Bottom of the lowest band, from local energies, in a rectangular lattice with plane group p2gg

A particle in the infinite continuum has H = −∇² + V, where

V = −4 C₁ + 2.5 C₂ + 5 C₃
C₁ = cos x cos y
C₂ = cos 2x
C₃ = sin x sin 2y

The coordinates are the phases bᵢ·r of the cell's reciprocal basis, so ∇² = ∂x² + 1.5∂y², with energies in units of ħ²b₁²/2m. Reciprocal vectors G = (h, j) have integer entries, and |G|² = h² + 1.5j². Bound the least energy E₀, which is measured from V's mean.

Bounds are rounded outwards (lower ones down, upper ones up). Percentages come from the printed numbers.

Term by term V ≥ −(4×1 + 2.5×1 + 5×1) = −11.5, and subdividing the cell proves V ≥ v = −7.78. To improve on E₀ ≥ −7.78, write H = (∇ + ∇S)†·(∇ + ∇S) + ε, with S real and periodic. Here ε = V + ∇²S − |∇S|² is the local energy of exp(−S). The first term is nonnegative and annihilates exp(−S), so min ε ≤ E₀ ≤ max ε (Barta).

Build S from C₁, C₂ and C₃. Each symmetrized wave C below has −∇²C = tC, so its coefficient in ∇Cᵢ·∇Cⱼ is that in CᵢCⱼ times (tᵢ + tⱼ − t)/2.

wave | t | size at most
C₁ | 2.5 | 1
C₂ | 4 | 1
C₃ | 7 | 1
C₄ = sin 2x sin y | 5.5 | 1
C₅ = cos 2y | 6 | 1
C₆ = cos 2x cos 2y | 10 | 1
C₇ = cos 3x cos y | 10.5 | 1
C₈ = sin 3x sin 2y | 15 | 1
C₉ = cos 4x | 16 | 1
C₁₀ = sin 2x sin 3y | 17.5 | 1
C₁₁ = cos 4y | 24 | 1
C₁₂ = cos 2x cos 4y | 28 | 1

C₁² = 1/4 + (1/4) C₂ + (1/4) C₅ + (1/4) C₆, so |∇C₁|² = 5/8 + (1/8) C₂ − (1/8) C₅ − (5/8) C₆
C₁C₂ = (1/2) C₁ + (1/2) C₇, so ∇C₁·∇C₂ = C₁ − C₇
C₁C₃ = (1/4) C₄ + (1/4) C₁₀, so ∇C₁·∇C₃ = (1/2) C₄ − C₁₀
C₂² = 1/2 + (1/2) C₉, so |∇C₂|² = 2 − 2 C₉
C₂C₃ = −(1/2) C₃ + (1/2) C₈, so ∇C₂·∇C₃ = −C₃ − C₈
C₃² = 1/4 − (1/4) C₂ − (1/4) C₁₁ + (1/4) C₁₂, so |∇C₃|² = 7/4 − (5/4) C₂ + (5/4) C₁₁ − (7/4) C₁₂

For S = s₁C₁ + s₂C₂ + s₃C₃, ε has mean −0.625 s₁² − 2 s₂² − 1.75 s₃², and its terms include C₁ times −4 − 2.5 s₁ − 2 s₁s₂, C₂ times 2.5 − 4 s₂ − 0.125 s₁² + 1.25 s₃² and C₃ times 5 − 7 s₃ + 2 s₂s₃.

The coefficients −1.6, 0.625 and 5/7 would make ∇²S cancel V. Tuned for a term-by-term estimate, S = −0.63 C₁ + 0.34 C₂ + 0.31 C₃ gives
ε = −0.6474375 − 1.9966 C₁ + 1.2105125 C₂ + 3.0408 C₃ + 0.1953 C₄ + 0.0496125 C₅ + 0.2480625 C₆ − 0.4284 C₇ + 0.2108 C₈ + 0.2312 C₉ − 0.3906 C₁₀ − 0.120125 C₁₁ + 0.168175 C₁₂.
The waves add up to at most 8.291 in size, so E₀ ≥ −8.94, which is no better than v.

Tuned for the true minimum, S = −0.45 C₁ + 0.36 C₂ + 0.51 C₃ gives
ε = −0.8409375 − 2.551 C₁ + 1.3598125 C₂ + 1.7972 C₃ + 0.2295 C₄ + 0.0253125 C₅ + 0.1265625 C₆ − 0.324 C₇ + 0.3672 C₈ + 0.2592 C₉ − 0.459 C₁₀ − 0.325125 C₁₁ + 0.455175 C₁₂.
Subdivision proves −3.44 ≤ ε ≤ 4.0 everywhere.

Since min ε is concave in S, it can be maximized numerically, and then proved by subdivision. The listed waves join S in order of their terms' sizes in the last ε above. The shortfall is measured from the upper end of −2.3445 ≤ E₀ ≤ −2.3444, which Ritz's method and a Schur complement give in 446 fully symmetric functions (the ground state is positive, so it has that symmetry).

waves in S | rounded coefficients of C₁, C₂, C₃ | E₀ ≥ | relative shortfall | time
C₁, C₂ and C₃ | −0.45, 0.35, 0.51 | −3.44 | 47% | 41 ms
+ C₁₀, C₁₂ | −0.68, 0.36, 0.62 | −3.04 | 30% | 46 ms
+ C₇, C₈, C₁₁ | −0.54, 0.42, 0.62 | −2.89 | 23% | 63 ms
+ C₄, C₅, C₆, C₉ | −0.80, 0.52, 0.63 | −2.65 | 13% | 0.1 s
+ 12 more from the previous row's ε | −0.83, 0.56, 0.69 | −2.46 | 4.9% | 0.3 s
+ 24 more from the previous row's ε | −0.88, 0.60, 0.72 | −2.376 | 1.3% | 1.8 s

Second-order perturbation theory gives −4²×(1/4)/2.5 − 2.5²×(1/2)/4 − 5²×(1/4)/7 ≈ −3.274, which is provably too low, by about 40% of |E₀|.

Scale V by λ, and compare the first row's bound and relative shortfall with those of the Schur complement on the 6 functions of least t, which lowers λV among the rest to a floor proved afresh for each λ. Barta's bounds use the unrounded coefficients.

λ | E₀ at most | floor of λV | rounded coefficients in S | Barta | Schur
0.25 | −0.18683 | −1.95 | −0.24, 0.14, 0.17 | −0.388 (108%) | −0.18713 (0.16%)
1 | −2.3444 | −7.78 | −0.45, 0.35, 0.51 | −3.44 (47%) | −2.51 (7.1%)
4 | −18.7 | −31.1 | −0.85, 0.75, 1.2 | −21.0 (12%) | −26.2 (40%)
16 | −98.8 | −125 | −2.2, 1.5, 2.4 | −102.8 (4.0%) | −137.1 (39%)

Barta's bound is the higher only at λ = 4 and 16.